The saturation field of the Kondo–Heisenberg model on the cross-linked ladder

Spin-½ electrons move on an infinite one-dimensional lattice with sites A and B in each cell. Each site i also has a localized spin ½, labelled i′. Each cell's bonds, with the far end's cell offset in brackets, are of three types:
  α (legs): A–A(1), B–B(1), with t = 1, J′ = 0.2
  β (rungs): A–B, with t = 2, J′ = 0.8
  γ (diagonals): A–B(1), B–A(1), with t = 0.5, J′ = 0.05
Each site has five bonds.

  H = Σ_bonds [−t T_ij + J′ S_i′·S_j′] + Σ_sites J_K S_i·S_i′,

with T_ij = Σ_σ (c†_iσ c_jσ + h.c.), n_i = n_i↑ + n_i↓ and S_i the spin at i. Here J_K = 0.5. There is n = 1 electron per site. A field adds −ω times the total Sᶻ. What is the least ω = ω_c at which the state with all spins up is a ground state?

Bounds are rounded outwards (lower ones down, upper ones up), and Lanczos's values of Δ up. Percentages come from the printed bounds.

A lower bound on ω_c. The polarized state cannot hop, and is an eigenstate of H with energy 0.2875 per site. If one flipped spin changes H by Δ, a dilute gas of them wins for ω < −Δ. Apply S⁻_A − S⁻_B, summed over the cells R with phase exp(ikR) at k = π. Lanczos's recursion from this state has the diagonal elements −0.25, −1949/7700, ≈−0.24396, ≈−0.26071, ≈−0.23538 and squared couplings 24.0625, ≈22.612, ≈12.677, ≈18.533. Numbers marked ≈ are rounded from exact fractions, which the later steps use. Two vectors give Δ = −1937/7700 − √(9/3705625 + 24.0625) ≤ −5.1569, and further ones −7.0819, −7.5760 and −7.8366.
A larger basis has every configuration, up to translation, that H reaches in a few steps from a flip within one site. With 102 of them, the lowest Δ is about −6.236 at k = 0, −6.426 at π/6, −6.877 at π/3, −7.390 at π/2, −7.830 at 2π/3, −8.120 at 5π/6 and −8.221 at π. At k = π the proved bounds are:
steps | configurations | ω_c is at least
1 | 14 | 7.0812
2 | 22 | 7.7157
3 | 30 | 7.9467
4 | 38 | 8.0551
6 | 54 | 8.1503
9 | 78 | 8.2012
12 | 102 | 8.2211
The flip can also fall apart. A hole at k = π changes H by at most −3.1250, and a distant down electron at k = 0 by at most −5.1250, so ω_c ≥ 8.25, which is better.

An upper bound. Spread the terms of one cell of H − ωSᶻ − μ Σ n_i over equivalent places in a cluster operator h, or in several (I, II, …). The whole is then a positive sum of symmetric copies of these, so if all spins up is lowest in each, it is an exact ground state. The table has the least ω for which this was proved, with each type of term's total shared equally and with the shares optimized. In equal sharing, each of several clusters counts once for every symmetric copy that it has per cell. All sites are equivalent. Sites are named by position, so B1 is site B of cell 1.
row | sites | bonds | equal weights | optimized | excess over 8.25 | seconds
(a) | A0 B0; A0 A1; A0 B1 | 1β; 1α; 1γ | 20.252 | 10.254 | 24% | 0.3
(b) | A0 B0 A1 | 1α 1β 1γ | 8.870 | 8.254 | 0.048% | 0.2
(c) | A0 B0 A1 B1 | 2α 2β 2γ | 8.253 | 8.253 | 0.036% | 0.7

Row (a), with sites numbered from 1 as listed, has bonds β 12 in I, α 12 in II and γ 12 in III. At ω = 10.26 and μ = 0, take
  h on I = −2 T_12 + 0.14(S_1·S_1′ + S_2·S_2′)/2 + 0.8 S_1′·S_2′ − 8.073(Sᶻ_1 + Sᶻ_2)/2 − 4.099(Sᶻ_1′ + Sᶻ_2′)/2.
  h on II = −2 T_12 + 0.409(S_1·S_1′ + S_2·S_2′)/2 + 0.4 S_1′·S_2′ − 8.213(Sᶻ_1 + Sᶻ_2)/2 − 8.149(Sᶻ_1′ + Sᶻ_2′)/2.
  h on III = −T_12 + 0.451(S_1·S_1′ + S_2·S_2′)/2 + 0.1 S_1′·S_2′ − 4.234(Sᶻ_1 + Sᶻ_2)/2 − 8.272(Sᶻ_1′ + Sᶻ_2′)/2.
All spins up has −5.851, −7.97875 and −6.11525. With Sᶻ lower by ½, 1, 3/2, … the lowest levels exceed that by about 0.0008, 0.001, 1.23, 1.25, 4.06, 4.10, 8.14, 12.17 on I; 0.002, 0.003, 3.62, 3.68, 7.73, 8.15, 12.26, 16.36 on II; 0.002, 0.003, 2.00, 3.93, 6.10, 8.12, 10.39, 12.51 on III. So ω_c ≤ 10.26. The table's 10.254 has a separate certificate, not shown, with less rounded coefficients.

Row (b) has bonds α 13, β 12, γ 23. At ω = 8.26 and μ = −0.999, take
  h = −2 T_13 − 2 T_12 − T_23 + 0.299 S_1·S_1′ + 0.337 S_2·S_2′ + 0.364 S_3·S_3′ + 0.4 S_1′·S_3′ + 0.8 S_1′·S_2′ + 0.1 S_2′·S_3′ + 0.999 n_2 + 0.999 n_3 − 8.155 Sᶻ_1 − 4.175 Sᶻ_2 − 4.19 Sᶻ_3 − 5.418 Sᶻ_1′ − 5.553 Sᶻ_2′ − 5.549 Sᶻ_3′.
All spins up has −13.947. The levels exceed that by about 0.003, 0.005, 0.007, 3.98, 4.49, 8.50, 10.12, 14.24, 16.54, 20.72, 26.88, 33.04. So ω_c ≤ 8.26. The table's 8.254 has a separate certificate.

Result: 8.25 ≤ ω_c ≤ 8.253. So no larger complex can lie more than 0.003 per flip below the best of the trial states. The upper bound comes from row (c), by a separate certificate that is not shown.